A spin glass with unequal bonds on the square bilayer, repeating every 18 sites

The infinite square bilayer consists of the integer points (x, y, z) with z = 0 or 1, with metric R² = x² + y² + z². Spins σ = ±1 have H = −Σ J σσ′, with bonds on the pairs at R² = 1. The couplings have periods (3,0,0) and (0,3,0). A cell's sites are a (0,0,0), b (1,0,0), c (2,0,0), d (0,1,0), e (1,1,0), f (2,1,0), g (0,2,0), h (1,2,0), i (2,2,0), j (0,0,1), k (1,0,1), l (2,0,1), m (0,1,1), n (1,1,1), o (2,1,1), p (0,2,1), q (1,2,1), r (2,2,1). Two letters name a bond, which may cross into the next cell. Unless listed, J = 1.

Sample 1: J = −1 on ac, ag, bc, bk, cl, dm, ef, en, fi, fo, gh, hq, jp, kq, lo, lr, pq; J = −2 on no; J = 2 on ad, ci, mo, pr; J = −3 on de, dg; J = 3 on ir, jk, kl, mn.
Sample 2: J = −1 on ab, ag, aj, bc, bh, de, fi, jm, kq, mn, mp, or, pq; J = 2 on be, dm, jl, lo, pr; J = −3 on ac, ad, ef, fo, gh, ir, qr; J = 3 on bk, df, eh, gp, hq, no.
Sample 3: J = −1 on ad, bk, dm, gh, gi, lr, mn, nq, pr; J = −2 on jk, jm; J = 2 on en, hq, mp, no; J = −3 on ef, fi, kq, or, qr; J = 3 on ac, bh, cl, dg, jl, kn, pq.
Sample 4: J = −1 on ac, aj, bh, ci, df, hi, jp, kn, nq; J = −2 on gp, mp; J = 2 on bc, cf, dm, lo, lr, mn, pq; J = −3 on ir, kl; J = 3 on bk, ef, gi, kq, qr.

Bound each sample's ground-state energy per cell, E₀, over all configurations of the infinite lattice.

Per cell, E = −S + 2W, where S is the sum of the strengths |J|, and W is that sum over the broken (positive) terms. A loop with a negative product of J is frustrated: it must break a bond. If such loops are weighted so that those through each term add to at most its strength, their total weight is at most W. Those tried here repeat no letter, and loops must close in the infinite lattice.

Sample 1 has S = 62. Its shortest candidates have 4 terms (abed, abkj, acfd, admj, bcih, bclk, bhqk, cfol, dehg, denm, ghqp, hirq, jkqp, jlom, mnqp, norq), and the best weights give W ≥ 17/2. Breaking ac, dm, lo in every cell and ab, bc, be, bk, eh, gh, hi, kq, nq, pq, qr in 1/2 of the cells would pay for these, but gives adgpmj no break. Allowing up to 6, 8 terms (108, 728 candidates) gives 39/4, 10.
The certificate puts weight 1 on abed; 1/2 on acfd, bhqk, bclk, dehg, denm, hirq, jkqp, jlom, mnqp, norq, adfcig, bcifeh, defonm, jlknom, aghirlkj, aclomnkj, denmofig, jklronmp. So E₀ ≥ −62 + 2·10 = −42.
Setting σ = +1 only on a, d, f, j, k, l, n, q breaks ab, bc, cf, gh, jm, kq, mn, qr, so W = 10 and E₀ = −42. The shortest loops proved 85% of W. A ground state can break terms with spare strength only at zero density, and here these are ci, dg, gp, ir, jk, kl, pr.

Sample 2 has S = 76. Its shortest candidates have 4 terms (abed, admj, bclk, cfol, cirl, dfig, dfom, dgpm, girp, jlom, mnqp), and the best weights give W ≥ 6. Breaking ab, aj, cl, gi, mo, mp in every cell would pay for these, but gives adebhg no break. Allowing up to 6 terms (93 candidates) gives 7.
The certificate puts weight 1 on admj, abed, cfol, dfom, girp, mnqp, acifdg. So E₀ ≥ −76 + 2·7 = −62.
Setting σ = +1 only on c, d, f, g, m, p, r, and reversing all spins with each step of (0,3,0), breaks ab, ag, aj, cl, gi, mo, mp, so W = 7 and E₀ = −62. The shortest loops proved 86% of W.

Sample 3 has S = 75. Its shortest candidates have 4 terms (abed, abhg, acfd, acig, admj, bcfe, bclk, benk, cirl, dehg, dfom, dgpm, efon, ehqn, ghqp, hirq, jknm, jlom, klrq, norq), and the best weights give W ≥ 11.
The certificate puts weight 1 on acfd, acig, benk, dgpm, dehg, efon, hirq, jknm, jlom, klrq, norq. So E₀ ≥ −75 + 2·11 = −53.
Setting σ = −1 only on a, b, c, d, f, g, j, l, r, and reversing all spins with each step of (0,3,0), breaks ad, ag, be, de, fo, gp, ir, kl, lo, mn, nq, so W = 11 and E₀ = −53. Strength is spare on ab, ac, aj, bc, bh, cl, dg, ef, fi, hq, jk, jl, jp, kn, kq, mp, or, pq, pr.

Sample 4 has S = 68. Its shortest candidates have 4 terms (abhg, abkj, admj, agpj, bcih, bclk, benk, bhqk, dfig, dfom, efih, ehqn, firo, ghqp, jknm, jkqp, jlrp, klrq, morp, norq), and the best weights give W ≥ 103/10. Allowing up to 6 terms (118 candidates) gives 11.
The certificate puts weight 3/2 on klrq; 1 on admj, bclk, jkqp; 1/2 on abhg, benk, bcih, dfig, dfom, ehqn, efih, ghqp, morp, norq, abkqpg, bedmnk, bcfolk. So E₀ ≥ −68 + 2·11 = −46.
Setting σ = +1 only on a, p, q, r, and reversing all spins with each step of (0,3,0), breaks ab, ad, df, hi, hq, jp, kl, kn, or, so W = 11 and E₀ = −46. The shortest loops proved 94% of W. Strength is spare on ac, cf, ci, de, dg, ef, gi, gp, ir, jl, lo, lr, mn, mp, no, pr, qr.

All this took 3 s.